10 repelling beads joined by 9 springs into a star with arms of 1, 1, 1, 1, 1 and 4 springs

Classical beads a to j move in three dimensions. Each of the springs ab, bc, bd, be, bf, bg, gh, hi, ij has the energy r²/2, and each of the 45 pairs of beads adds 1/r, r being their distance. Springs can cross. Enclose the lowest energy E₀.

Bounds are rounded outwards (lower ones down, upper ones up), the best c down, and energies in other dimensions up. Unless stated otherwise, gaps come from the printed bounds, and shares of the gap are rounded so that they add up.

For any w > 0, 1/r ≥ m(w) − wr²/2 with m = (3/2)w^(1/3), and equality at w = 1/r³. Giving each pair a weight w leaves Σ m(w) plus a quadratic form in the positions, with the matrix Ω = L − L(w), where L is the springs' graph Laplacian and L(w) that of the weights. So Ω ⪰ 0 proves E₀ ≥ Σ m(w).

Equal weights. The degrees are 1, 6, 1, 1, 1, 1, 2, 2, 2, 1, and det(λ − L) = λ(λ − 1)⁵(λ⁴ − 13λ³ + 51λ² − 65λ + 10). Its lowest nonzero root, 0.17745, must cover the eigenvalue 10w of L(w), so w = 0.01774 (rounded down) and E₀ ≥ 17.60.

Paths. There are 9, 18, 7, 6, 5 pairs at graph distances D = 1, 2, 3, 4, 5. Try w = c/D³. By Cauchy–Schwarz a pair's r² is at most D times the sum of r² along a shortest path, so it loads each spring there by c/D², shared equally among such paths. The loads, divided by c, are
bg: 1 + 6/4 + 6/9 + 6/16 + 5/25 = 3.7417
gh: 1 + 2/4 + 7/9 + 6/16 + 5/25 = 2.8528
ab bc bd be bf: 1 + 5/4 + 1/9 + 1/16 + 1/25 = 2.4636
hi: 1 + 2/4 + 2/9 + 6/16 + 5/25 = 2.2972
ij: 1 + 1/4 + 1/9 + 1/16 + 5/25 = 1.6236
Loads up to 1 keep Ω ⪰ 0, so c ≈ 0.2673. The unrounded c gives m ≈ 0.9662, 0.4831, 0.3221, 0.2416, 0.1932 and E₀ ≥ 22.06. Testing Ω directly allows c = 0.3778, for 24.75.

Free weights. E is convex in the Gram matrix of the beads, so its minimum in 9 dimensions is easy to find, and its unrounded distances give the best w, here rounded down.
pairs | D | r | w | m | r in 3D
ab bc bd be bf | 1 | 1.390 | 0.372 | 1.0788 | 1.38–1.44
bg | 1 | 1.771 | 0.18 | 0.8469 | 1.79
gh | 1 | 1.460 | 0.321 | 1.0271 | 1.47
hi | 1 | 1.320 | 0.434 | 1.1357 | 1.32
ij | 1 | 1.146 | 0.663 | 1.3080 | 1.15
ac ad ae af cd ce cf de df ef | 2 | 2.101 | 0.107 | 0.7121 | 1.89–2.75
ag cg dg eg fg | 2 | 2.551 | 0.0602 | 0.5879 | 2.37–3.23
bh | 2 | 3.231 | 0.0296 | 0.4640 | 3.26
gi | 2 | 2.780 | 0.0465 | 0.5394 | 2.79
hj | 2 | 2.466 | 0.0666 | 0.6080 | 2.47
ah ch dh eh fh | 3 | 3.873 | 0.0172 | 0.3872 | 3.67–4.70
bi | 3 | 4.551 | 0.0106 | 0.3295 | 4.58
gj | 3 | 3.926 | 0.0165 | 0.3819 | 3.93
ai ci di ei fi | 4 | 5.133 | 0.00739 | 0.2922 | 4.92–6.02
bj | 4 | 5.697 | 0.0054 | 0.2632 | 5.73
aj cj dj ej fj | 5 | 6.247 | 0.0041 | 0.2401 | 6.03–7.16
Ω has the diagonal 0.111, 3.914, 0.111, 0.111, 0.111, 0.111, 1.135, 1.063, 0.809, 0.228, and exact elimination finds only the positive pivots 0.111, 0.365, 0.007, 0.006, 0.005, 0.005, 0.243, 0.157, 0.006. So E₀ ≥ 26.95. Weights of 14 digits (<0.01 s) give 26.97, and with the best of 150 descents in 3D,
26.97 ≤ E₀ ≤ 27.23.

Relative to the upper bound, the gap is 35% with equal weights, 19% with paths, 9.1% with the best c and 0.95% with free weights. The relaxed optimum spans 5 dimensions (numerically), with Σx² = 50.1, 2.21, 2.21, 2.21, 2.21 along its principal axes. The trial has Σx² = 51.9, 3.79, 3.79. Of the gap, from unrounded values, 0.1% is the quadratic form Ω, and the tangents lose 99.9%, led by the rows of ac (65.6%), ag (19.3%) and ah (8.0%). The best energies found in 1D (33.26) and in 2D (27.97) obey the same bound.